Which cubic operators a lower bound can do without

Example 1: MnH⁺ with its Mn–H bond stretched to 3.45 Å (quartet), in 6-31G

MnH⁺, with its Mn–H bond stretched from 1.67 to 3.45 Å. Its nuclei are fixed at these points, in Å:
Mn 0 0 −0.133
H 0 0 3.317
We keep 7 electrons in 20 localized ROHF/6-31G orbitals of the quartet, and freeze 18 core electrons. Filled in Hartree–Fock: 1 = dyz(Mn), 2 = dxy(Mn). Half filled: 3 = dxz(Mn), 4 = s(Mn), 5 = s(H). Empty: 6 = d(Mn), 7 = d′(Mn). Outer (empty, and beyond the valence shells): 8–19 = s, px, py, pz, px′, py′, pz′, dxy, dyz, dz², dxz, dx²−y² on Mn; 20 = s on H.

H is the Hamiltonian in these orbitals, defined by its integrals rounded to doubles, and E₀ is its lowest quartet energy, in this finite basis and not the continuum. Energies are in millihartree, measured from the Hartree–Fock energy, rounded to −1149.71832 hartree. Hartree–Fock means the solution that our iterations reach, which need not be the lowest. Bounds are proved, rounding errors included, and other numbers are only computed. The bounds are rounded outwards, and the windows between them come from the printed numbers. A solve can stop short of its optimum, usually by under 0.1 millihartree, so two solves of the same program can differ slightly.

A lower bound L comes from a semidefinite program that writes H − L as a sum of squares, plus terms that vanish at this electron number and spin. The P, Q and G conditions supply the squares O†O in which O is a sum of terms a_p a_q (P), of terms a†_p a†_q (Q), or of terms a†_p a_q and a constant (G). The T2′ condition supplies (C + u)†(C + u) + (C + v)(C + v)†, whose three-body parts cancel. Here C is a sum of cubic terms a†_p a_q a_r, and u and v are sums of single annihilators. We take the state with S_z = S, and use the terms of T2′ that change S_z by ½. The dual program minimizes the energy over one- and two-electron density matrices that give the vanishing terms a zero mean and no allowed square a negative one. No real state need have these relaxed density matrices. A square's mean is a quadratic form in its coefficients, so each condition says that this form's matrix has no negative eigenvalue. To write it, we normal-order the terms with respect to Hartree–Fock, and count distinct products of spin-orbital operators as orthonormal.

An upper bound comes from a trial state, for which we try two or more choices of orbitals and starting point, suggested by a rough solve with T2′, and keep the most promising. Apart from the bound, we compute the state's second-order perturbation correction, from a random sample of its terms if there are too many to sum.

A selected-CI trial state of about 65,000 determinants in localized orbitals gives E₀ ≤ −272.53, and second-order perturbation theory would lower its energy by less than 0.01. P, Q and G give E₀ ≥ −283.85, so the window between the bounds is 11.32 wide.

The whole T2′ matrix has rows for 20³ = 8000 index triples pqr. It gives E₀ ≥ −272.91, a window of 0.38. We now shrink it. Each round tries removing each of several sets of triples, solves again, and keeps the removal that loses least per triple. We stop after 11 rounds, or sooner if we have lost 40% of the whole matrix's gain or have fewer than four candidates.

The sets are built from these groups of orbitals. A group's change in occupation is the sum of |occupation − Hartree–Fock occupation| over its orbitals.
group | orbitals | change in occupation in the trial state
filled(Mn) | 1, 2 | 2.009
half-filled(Mn) | 3, 4 | 0.014
s(H) | 5 | 0.000
empty(Mn) | 6, 7 | 1.988
outer(Mn) | 8–19 | 0.035
outer(H) | 20 | 0.000

Two measures of a set come from the present certificate, before any new solve. Its weight is its share of the squared coefficients of all the cubic terms. Its deletion cost is the mean that the squares would have at the relaxed density matrices, where they now vanish, if we just deleted those terms.

We consider the sets of triples with at least k indices in a union of up to k groups, for k = 1, 2 or 3. A round's candidates are those that hold between 5% and 60% of the remaining triples, counting as one any that would remove the same triples. We measure them all, or a random 50 if there are more. If there are more than eight, we try the five with the lowest ratio of deletion cost to (triples removed)^1.5, and three others at random.

Round 1, with 8000 triples. We try 8 of the 30 candidates.
set | triples | weight | deletion cost
(a) at least one index in half-filled(Mn) | 2168 | 29% | 114
(b) at least one index in empty(Mn) | 2168 | 31% | 278
(c) all three indices in outer(Mn) | 1728 | 8.3% | 0.56
(d) at least one index in outer(H) | 1141 | 10% | 0.01
(e) at least two indices in filled(Mn) ∪ half-filled(Mn) | 832 | 14% | 277
(f) all three indices in half-filled(Mn) ∪ outer(Mn) | 2744 | 27% | 10.5
(g) all three indices in outer(Mn) ∪ outer(H) | 2197 | 10% | 0.58
(h) all three indices in half-filled(Mn) ∪ outer(Mn) ∪ outer(H) | 3375 | 30% | 10.6
Losses (here and below, from the unrounded bounds), smallest first: (c) 0.05, (d) 0.07, (g) 0.07, (f) 2.0, (h) 2.0, (e) 6.8, (a) 9.3, (b) 9.7.
We remove (c), which leaves E₀ ≥ −272.96, a window of 0.43.

Round 2, with 6272 triples. We try 8 of the 30 candidates.
set | triples | weight | deletion cost
(a) at least two indices in outer(Mn) | 3456 | 56% | 6.4
(b) at least one index in outer(H) | 1141 | 16% | 0.06
(c) at least two indices in filled(Mn) ∪ s(H) | 486 | 15% | 357
(d) at least two indices in filled(Mn) ∪ outer(H) | 486 | 17% | 224
(e) at least two indices in half-filled(Mn) ∪ empty(Mn) | 832 | 14% | 222
(f) all three indices in half-filled(Mn) ∪ outer(Mn) | 1016 | 20% | 15.3
(g) all three indices in outer(Mn) ∪ outer(H) | 469 | 4.1% | 0.05
(h) all three indices in half-filled(Mn) ∪ outer(Mn) ∪ outer(H) | 1647 | 27% | 15.6
Losses, smallest first: (g) 0.03, (b) 0.05, (a) 1.3, (f) 1.9, (h) 1.9, (d) 3.5, (c) 4.6, (e) 7.0.
We remove (b), which leaves E₀ ≥ −273.01, a window of 0.48.

Round 3, with 5131 triples. We try 8 of the 21 candidates.
set | triples | weight | deletion cost
(a) at least one index in half-filled(Mn) | 1946 | 37% | 115
(b) at least two indices in outer(Mn) | 3024 | 64% | 6.4
(c) at least two indices in filled(Mn) ∪ empty(Mn) | 784 | 18% | 181
(d) all three indices in half-filled(Mn) ∪ outer(Mn) | 1016 | 25% | 15.0
(e) all three indices in s(H) ∪ outer(Mn) | 469 | 9.7% | 59.7
(f) all three indices in filled(Mn) ∪ empty(Mn) ∪ outer(Mn) | 2368 | 50% | 73.9
(g) all three indices in half-filled(Mn) ∪ s(H) ∪ outer(Mn) | 1647 | 37% | 60.2
(h) all three indices in half-filled(Mn) ∪ empty(Mn) ∪ outer(Mn) | 2368 | 48% | 113
Losses, smallest first: (e) 0.13, (b) 1.3, (d) 1.9, (g) 4.1, (h) 6.2, (c) 6.3, (f) 6.4, (a) 9.6.
We remove (e), which leaves E₀ ≥ −273.14, a window of 0.61.

Round 4, with 4662 triples. We try 8 of the 20 candidates.
set | triples | weight | deletion cost
(a) at least one index in half-filled(Mn) | 1946 | 42% | 96.9
(b) at least two indices in outer(Mn) | 2592 | 62% | 6.8
(c) at least two indices in half-filled(Mn) ∪ empty(Mn) | 784 | 18% | 223
(d) all three indices in half-filled(Mn) ∪ outer(Mn) | 1016 | 27% | 9.3
(e) all three indices in filled(Mn) ∪ half-filled(Mn) ∪ outer(Mn) | 2368 | 54% | 150
(f) all three indices in filled(Mn) ∪ empty(Mn) ∪ outer(Mn) | 2368 | 52% | 67.0
(g) all three indices in half-filled(Mn) ∪ s(H) ∪ outer(Mn) | 1178 | 32% | 23.6
(h) all three indices in half-filled(Mn) ∪ empty(Mn) ∪ outer(Mn) | 2368 | 52% | 113
Losses, smallest first: (b) 1.8, (d) 2.2, (g) 4.0, (h) 6.3, (f) 6.7, (e) 6.8, (c) 7.2, (a) 9.6.
We remove (b), which leaves E₀ ≥ −274.90, a window of 2.37.

Round 5, with 2070 triples. We try 8 of the 30 candidates.
set | triples | weight | deletion cost
(a) at least one index in half-filled(Mn) | 1082 | 48% | 35.3
(b) at least one index in empty(Mn) | 1082 | 49% | 59.6
(c) at least two indices in filled(Mn) ∪ half-filled(Mn) | 784 | 40% | 108
(d) at least two indices in half-filled(Mn) ∪ empty(Mn) | 784 | 40% | 88.3
(e) at least two indices in half-filled(Mn) ∪ outer(Mn) | 932 | 25% | 31.3
(f) at least two indices in s(H) ∪ outer(Mn) | 450 | 26% | 14.1
(g) all three indices in empty(Mn) ∪ outer(Mn) | 152 | 7.4% | 7.0
(h) at least two indices in empty(Mn) ∪ outer(Mn) | 932 | 34% | 57.8
Losses, smallest first: (f) 0.34, (g) 1.9, (c) 7.7, (d) 7.9, (e) 8.3, (a) 8.7, (h) 8.7, (b) 8.9.
We remove (f), which leaves E₀ ≥ −275.24, a window of 2.71.

Round 6, with 1620 triples. We try 8 of the 29 candidates.
set | triples | weight | deletion cost
(a) at least one index in half-filled(Mn) | 932 | 46% | 27.5
(b) at least two indices in filled(Mn) ∪ empty(Mn) | 784 | 64% | 63.4
(c) at least two indices in half-filled(Mn) ∪ outer(Mn) | 788 | 36% | 23.6
(d) all three indices in filled(Mn) ∪ half-filled(Mn) ∪ outer(Mn) | 640 | 34% | 33.5
(e) all three indices in filled(Mn) ∪ s(H) ∪ outer(Mn) | 164 | 16% | 40.1
(f) all three indices in filled(Mn) ∪ empty(Mn) ∪ outer(Mn) | 640 | 43% | 19.7
(g) all three indices in half-filled(Mn) ∪ empty(Mn) ∪ outer(Mn) | 640 | 34% | 28.9
(h) all three indices in s(H) ∪ empty(Mn) ∪ outer(Mn) | 164 | 16% | 23.2
Losses, smallest first: (h) 3.8, (e) 4.1, (g) 4.9, (d) 5.2, (f) 5.3, (b) 7.6, (c) 8.1, (a) 8.4.
We remove (g), which leaves E₀ ≥ −280.17, a window of 7.64.

Of the 10.94 that the whole matrix gains over P, Q and G, 58% of the triples keep 98% and 12% of the triples keep 34%.

Example 2: H₇⁻ on a triangular lattice with spacing 1.75 Å (triplet), in 6-311G

The definitions and methods carry over from above, with every symbol now referring to this example.

H₇⁻, on the sites (0,1), (0,2), (1,0), (1,1), (1,2), (2,0), (2,1) of a triangular lattice (axes at 60°) with spacing 1.75 Å. Its nuclei are fixed at these points, in Å:
H1 −1.75 0 0
H2 −0.875 1.516 0
H3 −0.875 −1.516 0
H4 0 0 0
H5 0.875 1.516 0
H6 0.875 −1.516 0
H7 1.75 0 0
We keep all 8 electrons in 21 localized ROHF/6-311G orbitals of the triplet. Filled in Hartree–Fock: 1 = σ(H2–H1–H3), 2 = σ(H2–H5–H7), 3 = σ(H3–H6–H7). Half filled: 4 = s(H1) + s(H7), 5 = s(H4). Empty: 6 = σ*(H2–H5), 7 = σ*(H3–H6). Outer (empty, and beyond the valence shells): 8–9 = s, s′ on H1; 10–11 = s, s′ on H2; 12–13 = s, s′ on H3; 14–15 = s, s′ on H4; 16–17 = s, s′ on H5; 18–19 = s, s′ on H6; 20–21 = s, s′ on H7.

H is the Hamiltonian in these orbitals, defined by its integrals rounded to doubles, and E₀ is its lowest triplet energy, in this finite basis and not the continuum. Energies are in millihartree, measured from the Hartree–Fock energy, rounded to −3.41533 hartree.

A selected-CI trial state of about 1 million determinants in natural orbitals gives E₀ ≤ −188.3, and second-order perturbation theory would lower its energy by less than 0.01. P, Q and G give E₀ ≥ −235.1, so the window between the bounds is 46.8 wide.

The whole T2′ matrix has rows for 21³ = 9261 index triples pqr. It gives E₀ ≥ −195.5, a window of 7.2. We now shrink it. Where two tries are the same up to symmetry, we may solve just one.

The sets are built from these groups of orbitals.
group | orbitals | change in occupation in the trial state
σ(H2–H1–H3) | 1 | 0.196
σ(H2–H5–H7) | 2 | 0.200
σ(H3–H6–H7) | 3 | 0.200
mixed(4) | 4 | 0.031
s(H4) | 5 | 0.691
σ(H2–H5) | 6 | 0.597
σ(H3–H6) | 7 | 0.597
outer(H) | 8–21 | 0.124

We consider the sets of triples with at least k indices in a union of up to k groups, for k = 1, 2 or 3.

Round 1, with 9261 triples. We try 8 of the 36 candidates.
set | triples | weight | deletion cost
(a) at least one index in σ(H2–H1–H3) | 1261 | 17% | 59.0
(b) all three indices in outer(H) | 2744 | 15% | 1.5
(c) all three indices in σ(H2–H1–H3) ∪ outer(H) | 3375 | 24% | 7.7
(d) all three indices in σ(H2–H5–H7) ∪ outer(H) | 3375 | 24% | 8.3
(e) all three indices in σ(H3–H6–H7) ∪ outer(H) | 3375 | 24% | 8.3
(f) all three indices in mixed(4) ∪ outer(H) | 3375 | 23% | 5.5
(g) all three indices in σ(H2–H1–H3) ∪ σ(H2–H5–H7) ∪ outer(H) | 4096 | 34% | 16.8
(h) all three indices in mixed(4) ∪ σ(H2–H5) ∪ outer(H) | 4096 | 32% | 27.3
Losses (here and below, from the unrounded bounds), smallest first: (b) 0.27, (f) 1.0, (c) 1.3, (d) 1.3, (e) 1.3, (h) 2.8, (g) 3.4, (a) 17.7.
We remove (b), which leaves E₀ ≥ −195.8, a window of 7.5.

Round 2, with 6517 triples. We try 8 of the 35 candidates.
set | triples | weight | deletion cost
(a) at least one index in σ(H2–H1–H3) | 1261 | 20% | 57.2
(b) at least one index in mixed(4) | 1261 | 18% | 54.9
(c) all three indices in mixed(4) ∪ outer(H) | 631 | 9.1% | 3.7
(d) all three indices in σ(H2–H1–H3) ∪ σ(H2–H5–H7) ∪ outer(H) | 1352 | 24% | 14.8
(e) all three indices in σ(H2–H1–H3) ∪ σ(H3–H6–H7) ∪ outer(H) | 1352 | 24% | 14.9
(f) all three indices in σ(H2–H5–H7) ∪ σ(H3–H6–H7) ∪ outer(H) | 1352 | 23% | 14.8
(g) all three indices in σ(H2–H5–H7) ∪ mixed(4) ∪ outer(H) | 1352 | 21% | 15.1
(h) all three indices in σ(H2–H5–H7) ∪ σ(H2–H5) ∪ outer(H) | 1352 | 23% | 25.5
Losses, smallest first: (c) 0.76, (d) 3.1, (e) 3.1, (f) 3.1, (g) 3.2, (h) 4.3, (a) 17.7, (b) 21.9.
We remove (c), which leaves E₀ ≥ −196.6, a window of 8.3.

Round 3, with 5886 triples. We try 8 of the 35 candidates.
set | triples | weight | deletion cost
(a) at least one index in σ(H2–H1–H3) | 1261 | 23% | 47.5
(b) at least one index in σ(H3–H6) | 1261 | 19% | 60.0
(c) at least two indices in outer(H) | 3528 | 63% | 9.5
(d) all three indices in σ(H2–H1–H3) ∪ outer(H) | 631 | 12% | 3.2
(e) all three indices in σ(H2–H1–H3) ∪ σ(H2–H5–H7) ∪ outer(H) | 1352 | 25% | 9.5
(f) all three indices in σ(H2–H1–H3) ∪ σ(H3–H6–H7) ∪ outer(H) | 1352 | 25% | 9.5
(g) all three indices in σ(H2–H5–H7) ∪ σ(H3–H6–H7) ∪ outer(H) | 1352 | 26% | 10.2
(h) all three indices in σ(H2–H5–H7) ∪ σ(H3–H6) ∪ outer(H) | 1352 | 22% | 14.0
Losses, smallest first: (d) 1.2, (h) 2.9, (c) 3.2, (g) 3.3, (e) 3.5, (f) 3.5, (b) 17.5, (a) 18.0.
We remove (c), which leaves E₀ ≥ −199.8, a window of 11.5.

Round 4, with 2358 triples. We try 8 of the 56 candidates.
set | triples | weight | deletion cost
(a) at least one index in mixed(4) | 630 | 31% | 35.3
(b) at least one index in s(H4) | 673 | 24% | 44.2
(c) at least two indices in σ(H2–H5–H7) ∪ σ(H2–H5) | 236 | 23% | 30.6
(d) at least two indices in σ(H2–H5–H7) ∪ outer(H) | 565 | 13% | 16.6
(e) at least two indices in mixed(4) ∪ outer(H) | 522 | 11% | 13.3
(f) at least two indices in σ(H2–H5) ∪ outer(H) | 565 | 12% | 19.7
(g) at least two indices in σ(H3–H6) ∪ outer(H) | 565 | 12% | 19.7
(h) all three indices in mixed(4) ∪ σ(H3–H6) ∪ outer(H) | 133 | 5.1% | 5.8
Losses, smallest first: (h) 1.4, (f) 5.7, (g) 5.7, (d) 5.8, (e) 6.3, (c) 10.2, (b) 18.9, (a) 20.8.
We remove (f), which leaves E₀ ≥ −205.5, a window of 17.2.

Round 5, with 1793 triples. We try 8 of the 48 candidates.
set | triples | weight | deletion cost
(a) at least one index in σ(H2–H5–H7) | 586 | 32% | 25.7
(b) at least one index in σ(H3–H6) | 586 | 37% | 41.6
(c) at least two indices in σ(H2–H1–H3) ∪ outer(H) | 481 | 12% | 12.4
(d) at least two indices in σ(H2–H5–H7) ∪ outer(H) | 481 | 8.9% | 8.9
(e) at least two indices in σ(H3–H6–H7) ∪ outer(H) | 481 | 16% | 16.5
(f) at least two indices in mixed(4) ∪ s(H4) | 193 | 24% | 46.6
(g) at least two indices in mixed(4) ∪ σ(H3–H6) | 193 | 23% | 30.8
(h) at least two indices in mixed(4) ∪ outer(H) | 438 | 11% | 11.3
Losses, smallest first: (d) 5.1, (e) 5.7, (c) 5.9, (h) 5.9, (g) 9.5, (f) 12.0, (a) 16.9, (b) 17.4.
We remove (d), which leaves E₀ ≥ −210.6, a window of 22.3.

Round 6, with 1312 triples. We try 8 of the 40 candidates.
set | triples | weight | deletion cost
(a) at least one index in σ(H3–H6) | 499 | 38% | 34.2
(b) at least two indices in σ(H2–H1–H3) ∪ outer(H) | 397 | 13% | 9.9
(c) at least two indices in σ(H2–H5–H7) ∪ s(H4) | 91 | 19% | 26.8
(d) at least two indices in σ(H3–H6–H7) ∪ outer(H) | 397 | 16% | 13.2
(e) at least two indices in mixed(4) ∪ outer(H) | 354 | 11% | 9.5
(f) at least two indices in σ(H3–H6) ∪ outer(H) | 397 | 15% | 17.4
(g) all three indices in σ(H2–H1–H3) ∪ σ(H3–H6–H7) ∪ outer(H) | 176 | 4.5% | 4.3
(h) all three indices in σ(H2–H1–H3) ∪ s(H4) ∪ outer(H) | 176 | 10% | 20.3
Losses, smallest first: (g) 1.9, (h) 4.1, (d) 4.7, (e) 4.8, (b) 5.0, (f) 5.3, (c) 8.9, (a) 15.2.
We remove (g), which leaves E₀ ≥ −212.5, a window of 24.2.

Of the 39.6 that the whole matrix gains over P, Q and G, 64% of the triples keep 97%, 25% of the triples keep 89% and 12% of the triples keep 57%.